Densest packings on the hcp lattice that avoid given separations

The infinite hcp lattice consists of the integer points (x, y, z) with x − y ≡ 0 mod 3 for even z and x − y ≡ 1 mod 3 for odd z, with metric R² = x² + xy + y² + 2z². Each site has an occupation n = 0 or 1. Pairs fall into symmetry classes, and no two particles may form a pair of an excluded class.

class | R² | example | pairs per site
1 | 3 | (0,0,0) to (1,1,0), Δz = 0 | 3
2 | 6 | (0,0,0) to (0,2,1) | 3
4′ | 9 | (0,0,0) to (3,0,0), Δz = 0 | 3
7 | 15 | (0,0,0) to (1,3,1) | 6

Bound the greatest density θ of this hard-core gas, over all configurations, when the excluded classes are {2}, {1, 2}, {1, 2, 4′} or {1, 2, 4′, 7}.

An inequality that holds in every state of a small cluster can be averaged over all the cluster's symmetry images. That makes it a linear constraint on θ = ⟨n⟩ in any configuration, periodic or not. Below, a, b, c, … are the values on a cluster's sites, in order, and brackets give the classes of their pairs.

Excluding {2}.
On the pair a (0,0,0), b (0,2,1) [excluded], ⟨(1−a)(1−b)⟩ = 1 − 2θ ≥ 0. Hence θ ≤ 1/2.
With particles only where z ≡ 0 mod 2 (2-site cell, space group P-6m2), θ = 1/2 is attained.

Excluding {1, 2}.
On the equilateral triangle a (0,0,0), b (1,1,0), c (−1,2,0) [all pairs excluded], only one particle fits, so 1 − 3θ ≥ 0. Hence θ ≤ 1/3.
On a (0,0,0), b (1,1,0), c (−1,2,0), d (0,3,0), e (1,0,1), f (−1,1,1), g (0,2,1), add these lines, whose means follow the arrows:
  g − (a + b + c + e + f) → −4θ
  ae + af + be + cf − (bg + cg) − 2dg → 0, in a further class 1′, with R² = 3
Over 20 allowed states the least sum is −1, so 1 − 4θ ≥ 0. Hence θ ≤ 1/4.
With particles only at (0,0,0), (1,0,1), with periods (0,0,2), (2,2,0), (−2,4,0) (8-site cell, space group Cmcm), θ = 1/4 is attained.

Excluding {1, 2, 4′}. The bound θ ≤ 1/4 still holds.
With the same packing, θ = 1/4 is attained.

Excluding {1, 2, 4′, 7}.
On a (1,−2,0), b (−1,−1,0), c (2,−1,0), d (0,0,0), e (3,0,0), f (−2,1,0), g (1,1,0), k (−1,2,0), l (2,2,0), m (−3,3,0), o (0,3,0), p (−2,4,0), r (0,−1,1), s (−2,0,1), t (1,0,1), u (−1,1,1), v (2,1,1), w (−3,2,1), β (0,2,1), γ (−2,3,1), add:
  2v − (a + p + r + γ) − 2(f + g + t + u + β) → −12θ
  2(fu + gt + gβ) + ar + dr + kγ + pγ − 2(bs + ev + gv + lv + mw) → 0, in class 1′
  2(ft + fβ) + au + gr + gγ + pu − (as + dγ + kr + pw) − 2(dv + kv) → 0, in a further class 4, with R² = 9
  aw + ps − (cγ + or) → 0, in a further class 9, with R² = 18
Over 333 allowed states the least sum is −2, so 1 − 6θ ≥ 0. Hence θ ≤ 1/6.
With particles only at (0,0,0), (1,0,1), with periods (1,1,2), (1,1,−2), (−4,5,0) (12-site cell, space group P-1), θ = 1/6 is attained.

excluded classes | sites in the largest cluster that the bound uses | upper bound | packing's density | gap relative to that density
{2} | 2 | 1/2 | 1/2 | 0
{1, 2} | 7 | 1/4 | 1/4 | 0
{1, 2, 4′} | 7 | 1/4 | 1/4 | 0
{1, 2, 4′, 7} | 20 | 1/6 | 1/6 | 0